A Delsarte–Yudin test of the axes through a Reed–Solomon code of length 4 and dimension 3 over GF(4) as a ground state of 1/r⁶ on ℝP¹¹

N = 64 undirected axes in ℝ¹² act as classical particles. Two at an angle θ have the distance r = sin θ. The energy E sums 1/r⁶ over all 2016 pairs, and E₀ is its minimum. The candidate is the axes through the values of all polynomials of degree below 3 over GF(4) at 4 fixed points, with each symbol replaced by a vertex of a regular tetrahedron centred at 0 and the whole vector normalized.

Bounds are rounded outwards (lower ones down, upper ones up). Unlike other decimals, differences from a bound (also as percentages) use its printed value.

Words that differ in w places have the inner product 1 − (1/3)w. Any 3 symbols determine a word, so inclusion–exclusion counts its partners as 18 at w = 2, 24 at w = 3, 21 at w = 4. For axes these inner products are squared.

With t = cos²θ, a pair has f(t) = 1/(1 − t)³. The zonal polynomials of ℝP¹¹ are P₁ = (12t − 1)/11, P₂ = (224t² − 84t + 3)/143, P₃ = (384t³ − 288t² + 48t − 1)/143, … Decimals are calculated from unrounded values, and then rounded.
t | partners n | f | P₁ | P₂ | P₃
0 | 24 | 1 | −1/11 | 3/143 | −1/143
1/9 | 39 | 729/512 | 1/33 | −289/11583 | 317/34749
So E/N = ½ Σ n f = 40719/1024. The candidate's structure factors S_k = 1 + Σ n P_k are S₁ = 0, S₂ = 2048/3861, S₃ = 13760/11583, so it's a 1-design. Any configuration's S_k are sums of squares, and for h = Σ c_k P_k,
2E/N = 64c₀ − h(1) + Σ n (f − h) + Σ_(k≥1) c_k S_k.
A bound needs h ≤ f and c₁, c₂, … ≥ 0.

Interpolating f at its own 0, 1/9, 1/9 gives Newton coefficients 1, 1953/512, 36531/4096, and h = 319877/229376 + (741081/131072) P₁ + 5.69364 P₂. It proves E₀/N ≥ 38.254, and misses the candidate by (c₂S₂)/2 ≈ 1.51.

With S₁ = 0 the 63 partners have the mean t = 13/189, so Jensen's inequality suggests a tangent nearby. At t = 1/15, f = 3375/2744 and f′ = 151875/38416, so the tangent is h = 199125/153664 + (556875/153664) P₁. The slack f − h = (225/38416)(t − 1/15)²(1291 − 1770t + 675t²)/(1 − t)³ is nonnegative on [0, 1). Hence E₀/N ≥ (64c₀ − h(1))/2 = (64 × 199125/153664 − 3375/686)/2, and
39.007 ≤ E₀/N ≤ 39.765.

These bounds differ by 0.758, which is 9.2% of the 8.24 saved over random positions. Of the slack, 53.2% comes from t = 0 and 46.8% from t = 1/9. The candidate is not a ground state: numerical descent reaches a verified E/N ≤ 39.265, which is below the candidate's E/N by 0.500, or 66% of the gap. So 39.007 ≤ E₀/N ≤ 39.265.